Overlapping pair projectors on a graph of six sites and six bonds

Each site has d states, and Pᵢⱼ projects two sites on the pair state (i,j) = Σₖ|kk⟩/√d. Enclose the lowest eigenvalue E₀ of
  (a) H = −3P₁₂ − 2P₂₃ − 4P₃₄ − 4P₃₅ − 4P₄₅ − 3P₅₆, with d = 5
  (b) H = −P₁₂ − P₂₃ − 2P₃₄ − P₃₅ − P₄₅ − 2P₅₆, with d = 3
  (c) H = −P₁₂ − 2P₂₃ − 2P₃₄ − 2P₃₅ − P₄₅ − P₅₆, with d = 4
  (d) H = −3P₁₂ − 2P₂₃ − 4P₃₄ − 2P₃₅ − 4P₄₅ − 3P₅₆, with d = 3

Bounds, including intermediate ones, are rounded outwards (lower ones down, upper ones up). Percentages come from the rounded numbers as printed.

(a) Giving each term its own lowest eigenvalue, E₀ ≥ −20. Two projectors that share a site obey PP′P = P/d², so their ranges overlap by 1/d. Divide each bond's coupling into weights w for its two ends. Around one site, Σ wP is then at most the top eigenvalue of the Gram matrix with diagonal w and other entries √(ww′)/d. That matrix is diagonal plus rank one, so a number λ, no less than any w, is at least that eigenvalue if Σ w/(dλ − (d − 1)w) ≤ 1. Split −H into the left sides of
  3P₁₂ + (3/2)P₂₃ ≤ 3.12, as 3/3.6 + 1.5/9.6 ≤ 0.9896
  (1/2)P₂₃ + 2P₃₄ + (3/2)P₃₅ ≤ 2.22, as 0.5/9.1 + 2/3.1 + 1.5/5.1 ≤ 0.9943
  2P₃₄ + (3/2)P₄₅ ≤ 2.18, as 2/2.9 + 1.5/4.9 ≤ 0.9958
  (5/2)P₃₅ + (5/2)P₄₅ + 3P₅₆ ≤ 3.78, as 2.5/8.9 + 2.5/8.9 + 3/6.9 ≤ 0.9966
So E₀ ≥ −113/10 = −11.3.

For an upper bound, take 4a + b + c with a = (1,2)(3,4)(5,6), b = (1,2)(3,5)(4,6), c = (1,2)(3,6)(4,5). Two such products, drawn together, form loops, and overlap by d^(loops − pairs). Pᵢⱼ multiplies that by 1 if i and j are an odd number of steps apart on a loop, by 1/d if an even number, and by 1/d² if on different loops. So
  ⟨a|H|a⟩ = −(10 + 10/25) = −52/5
  ⟨a|b⟩ = 1/5, ⟨a|H|b⟩ = −(1/5)(14 + 4/5 + 2/25) = −372/125
  ⟨a|c⟩ = 1/5, ⟨a|H|c⟩ = −(1/5)(14 + 4/5 + 2/25) = −372/125
  ⟨b|H|b⟩ = −(7 + 13/25) = −188/25
  ⟨b|c⟩ = 1/5, ⟨b|H|c⟩ = −(1/5)(11 + 7/5 + 2/25) = −312/125
  ⟨c|H|c⟩ = −(7 + 13/25) = −188/25
and ⟨H⟩ = [16·(−52/5) + 8·(−372/125) + 8·(−372/125) − 188/25 + 2·(−312/125) − 188/25]/[16 + 8·(1/5) + 8·(1/5) + 1 + 2·(1/5) + 1] = −2438/225 ≤ −10.8355.

Hence −11.3 ≤ E₀ ≤ −10.8355, a gap of 4.6% of the trial energy's depth below the spectrum's mean (at −4/5).

(b) Term by term, E₀ ≥ −8. Split −H into the left sides of
  P₁₂ + (1/2)P₂₃ ≤ 1.1, as 1/1.3 + 0.5/2.3 ≤ 0.9867
  (1/2)P₂₃ + 2P₃₄ + (1/2)P₃₅ ≤ 2.15, as 0.5/5.45 + 2/2.45 + 0.5/5.45 ≤ 0.9999
  (1/2)P₃₅ + P₄₅ + 2P₅₆ ≤ 2.28, as 0.5/5.84 + 1/4.84 + 2/2.84 ≤ 0.9965
So E₀ ≥ −5.53.

For an upper bound, take 4a + b with a = (1,2)(3,4)(5,6), b = (1,4)(2,3)(5,6). So
  ⟨a|H|a⟩ = −(5 + 3/9) = −16/3
  ⟨a|b⟩ = 1/3, ⟨a|H|b⟩ = −(1/3)(6 + 2/9) = −56/27
  ⟨b|H|b⟩ = −(3 + 5/9) = −32/9
and ⟨H⟩ = [16·(−16/3) + 8·(−56/27) − 32/9]/[16 + 8·(1/3) + 1] = −2848/531 ≤ −5.3634.

Hence −5.53 ≤ E₀ ≤ −5.3634, a gap of 3.7% of the trial energy's depth below the spectrum's mean (at −8/9). Numerically (uncertified) E₀ ≈ −5.4546, so the upper bound has 55% of the slack.

(c) Term by term, E₀ ≥ −9. Split −H into the left sides of
  P₁₂ + (1/2)P₂₃ ≤ 1.06, as 1/1.24 + 0.5/2.74 ≤ 0.9890
  (3/2)P₂₃ + 2P₃₄ + (3/2)P₃₅ ≤ 2.56, as 1.5/5.74 + 2/4.24 + 1.5/5.74 ≤ 0.9944
  (1/2)P₃₅ + P₄₅ + P₅₆ ≤ 1.33, as 0.5/3.82 + 1/2.32 + 1/2.32 ≤ 0.9930
So E₀ ≥ −4.95.

For an upper bound, take 3a + b + c with a = (1,2)(3,4)(5,6), b = (1,2)(3,5)(4,6), c = (1,4)(2,3)(5,6). So
  ⟨a|H|a⟩ = −(4 + 5/16) = −69/16
  ⟨a|b⟩ = 1/4, ⟨a|H|b⟩ = −(1/4)(6 + 1/4 + 2/16) = −51/32
  ⟨a|c⟩ = 1/4, ⟨a|H|c⟩ = −(1/4)(6 + 3/16) = −99/64
  ⟨b|H|b⟩ = −(3 + 6/16) = −27/8
  ⟨b|c⟩ = 1/16, ⟨b|H|c⟩ = −(1/16)(8 + 1/4) = −33/64
  ⟨c|H|c⟩ = −(3 + 6/16) = −27/8
and ⟨H⟩ = [9·(−69/16) + 6·(−51/32) + 6·(−99/64) − 27/8 + 2·(−33/64) − 27/8]/[9 + 6·(1/4) + 6·(1/4) + 1 + 2·(1/16) + 1] = −1047/226 ≤ −4.6327.

Hence −4.95 ≤ E₀ ≤ −4.6327, a gap of 7.8% of the trial energy's depth below the spectrum's mean (at −9/16). Numerically E₀ ≈ −4.6970, so the lower bound has 80% of the slack.

(d) Term by term, E₀ ≥ −18. Split −H into the left sides of
  3P₁₂ + (3/2)P₂₃ ≤ 3.29, as 3/3.87 + 1.5/6.87 ≤ 0.9936
  (1/2)P₂₃ + P₃₄ + (1/2)P₃₅ ≤ 1.21, as 0.5/2.63 + 1/1.63 + 0.5/2.63 ≤ 0.9938
  3P₃₄ + 2P₄₅ ≤ 3.46, as 3/4.38 + 2/6.38 ≤ 0.9985
  (3/2)P₃₅ + 2P₄₅ + 3P₅₆ ≤ 3.81, as 1.5/8.43 + 2/7.43 + 3/5.43 ≤ 0.9997
So E₀ ≥ −11.77.

For an upper bound, take 3a + b with a = (1,2)(3,4)(5,6), b = (1,2)(3,6)(4,5). So
  ⟨a|H|a⟩ = −(10 + 8/9) = −98/9
  ⟨a|b⟩ = 1/3, ⟨a|H|b⟩ = −(1/3)(14 + 2/3 + 2/9) = −134/27
  ⟨b|H|b⟩ = −(7 + 11/9) = −74/9
and ⟨H⟩ = [9·(−98/9) + 6·(−134/27) − 74/9]/[9 + 6·(1/3) + 1] = −34/3 ≤ −11.3333.

Hence −11.77 ≤ E₀ ≤ −11.3333, a gap of 4.7% of the trial energy's depth below the spectrum's mean (at −2). Numerically E₀ ≈ −11.4957, so the lower bound has 63% of the slack.